Ground-state bootstrap of an anharmonic well in a magnetic field

A spinless particle of unit mass and charge moves in ℝ², with ħ = 1, in a uniform field B = 4 across the plane. H = ½(p − A)² + V, with A = ½B(−y, x) and
  V = 0.25(x² − 1)² + 0.5y² + 0.25x²y².
Bound the ground energy E₀ on both sides.

Bounds, including those on trial energies, are rounded outwards (lower ones down, upper ones up). Widths, growth factors and percentages come from the printed numbers, and keep two significant digits.

Expanded,
  H = 0.5p_x² + 0.5p_y² − 2xp_y + 2yp_x + 0.25x⁴ + 0.25x²y² + 1.5x² + 2.5y² + 0.25.
Means are averaged over the symmetries (x, y) → (−x, −y); y → −y with complex conjugation. The equations of motion are
  i[H, x] = p_x + 2y
  i[H, y] = p_y − 2x
  i[H, p_x] = 2p_y − x³ − 0.5xy² − 3x
  i[H, p_y] = −2p_x − 0.5x²y − 5y
and stationarity gives
  O = xy: ⟨xp_y⟩ + ⟨yp_x⟩ − 2⟨x²⟩ + 2⟨y²⟩ = 0
  O = xp_x: ⟨p_x²⟩ + 2⟨xp_y⟩ + 2⟨yp_x⟩ − ⟨x⁴⟩ − 0.5⟨x²y²⟩ − 3⟨x²⟩ = 0
  O = yp_y: ⟨p_y²⟩ − 2⟨xp_y⟩ − 2⟨yp_x⟩ − 0.5⟨x²y²⟩ − 5⟨y²⟩ = 0
No operator lowers the ground energy, so ⟨O†[H, O]⟩ ≥ 0:
  O = x − iy: −⟨xp_y⟩ + ⟨yp_x⟩ + 2⟨x²⟩ + 2⟨y²⟩ + 1 ≥ 0
  O = p_x + ip_y: −2⟨p_x²⟩ − 2⟨p_y²⟩ + ⟨x³p_y⟩ − 0.5⟨x²yp_x⟩ + 0.5⟨xy²p_y⟩ + 3⟨xp_y⟩ − 5⟨yp_x⟩ + 1.75⟨x²⟩ + 0.25⟨y²⟩ + 4 ≥ 0
  O = p_x − ip_y: 2⟨p_x²⟩ + 2⟨p_y²⟩ − ⟨x³p_y⟩ + 0.5⟨x²yp_x⟩ − 0.5⟨xy²p_y⟩ − 3⟨xp_y⟩ + 5⟨yp_x⟩ + 1.75⟨x²⟩ + 0.25⟨y²⟩ + 4 ≥ 0
  O = p_x − ix: −⟨p_x²⟩ + 2⟨xp_y⟩ − 2⟨yp_x⟩ − ⟨x⁴⟩ − 0.5⟨x²y²⟩ − 1.5⟨x²⟩ + 0.25⟨y²⟩ + 2 ≥ 0
  O = p_y − iy: −⟨p_y²⟩ + 2⟨xp_y⟩ − 2⟨yp_x⟩ − 0.5⟨x²y²⟩ + 0.25⟨x²⟩ − 5⟨y²⟩ + 3 ≥ 0
Products of x and p are Weyl-ordered.

The lowest Landau level and V ≥ 0 give E₀ ≥ 2. With mixed moments, H equals 2.05 + 0.25x²y² + Σ v†Gv, where the positive pivots of G's Gaussian elimination show that it is a sum of squares:
  v = (x², 1), G = [0.25, −0.255; −0.255, 0.278], pivots ≈ 0.25, 0.018
    v†Gv = 0.25x⁴ − 0.51x² + 0.278
  v = (p_y, ip_x, iy, x), G = [0.5, −0.4807, −1.098, −1; −0.4807, 0.5, 1, 0.98; −1.098, 1, 2.5, 2.168; −1, 0.98, 2.168, 2.01], pivots ≈ 0.50, 0.038, 0.0071, 8.0×10⁻⁴
    v†Gv = 0.5p_x² + 0.5p_y² − 2xp_y + 2yp_x + 2.01x² + 2.5y² − 2.078
So E₀ ≥ 2.05.

By themselves, squares O†O with O above weight 2 add nothing, since their leading terms can't cancel. They count in the rows that impose both ⟨O†O⟩ ≥ 0 and ⟨O†[H, O]⟩ ≥ 0. The weights are 1 for x and y and 2 for each momentum. The table has the least and greatest ⟨H⟩ that the constraints allow, for all O up to a weight, from exactly checked semidefinite duals. The width between them is relative to E₀ − min V ≈ 2.26.

constraints | free moments | lower | upper | width | seconds
squares only | 9 | 2.06 | none | — | 0.03
both, weight 2 | 7 | 2.06 | 2.311 | 0.11 | 0.1
both, weight 3 | 15 | 2.2589 | 2.285 | 0.012 | 0.2
both, weight 4 | 24 | 2.2634854 | 2.2646 | 4.9×10⁻⁴ | 0.4
both, weight 5 | 39 | 2.26349494 | 2.26349577 | 3.7×10⁻⁷ | 1

A trial state with 46 oscillator states a mode gives E₀ ≤ 2.26349496. With constraints left out at weight 4, each bound's distance from the opposite end of the best interval, [2.26349494, 2.26349496], grows by the factor in brackets:

restriction | lower | upper
momenta appear in no product | 2.239 (×2600) | 2.292 (×26)
no product of two momenta | 2.26271 (×82) | 2.278 (×13)
no O above weight 2 mixes variables | 2.2603 (×330) | 2.280 (×15)
⟨O†[H, O]⟩ ≥ 0 only to weight 3, stationarity kept | 2.2589 (×480) | 2.285 (×19)
⟨O†O⟩ only to weight 3 | 2.26265 (×88) | 2.279 (×14)

With ⟨H⟩ at most the trial state's energy, the constraints bound other means, beside uncertified values.

mean of | certified at weight 4 | an optimum with squares only
L = xp_y − yp_x | [0.29949, 0.30045] | 1.35
x² + y² | [0.61378, 0.61423] | 1.15
x² − y² | [0.28987, 0.29023] | 0.88
(x² + y²)² | [0.75718, 0.75799] | not fixed

The trial states (x + iy)ᵐ exp(−(x² + y²)/4v) have energies
  m = 0: 0.25/v + 0.25 + 4v + v² ≤ 2.310 at v = 0.24
  m = 1: 0.5/v − 1.75 + 8v + 3v² ≤ 2.423 at v = 0.23
At B = 0, weight 4 and a trial state put the ground energy in [0.968389, 0.968419], so the diamagnetic shift is in [1.2950759, 1.2951060]. Keeping the zero-field state adds B²⟨x² + y²⟩/8 ≈ 2.102, which is 62% above the shift's upper bound. In other fields, at weight 4:

B | E₀ | ⟨xp_y − yp_x⟩
2 | [1.401337, 1.401381] | [0.0592, 0.0596]
6 | [3.2125, 3.2204] | [0.85, 1.18]
8 | [4.1782, 4.1876] | [1.66, 2.24]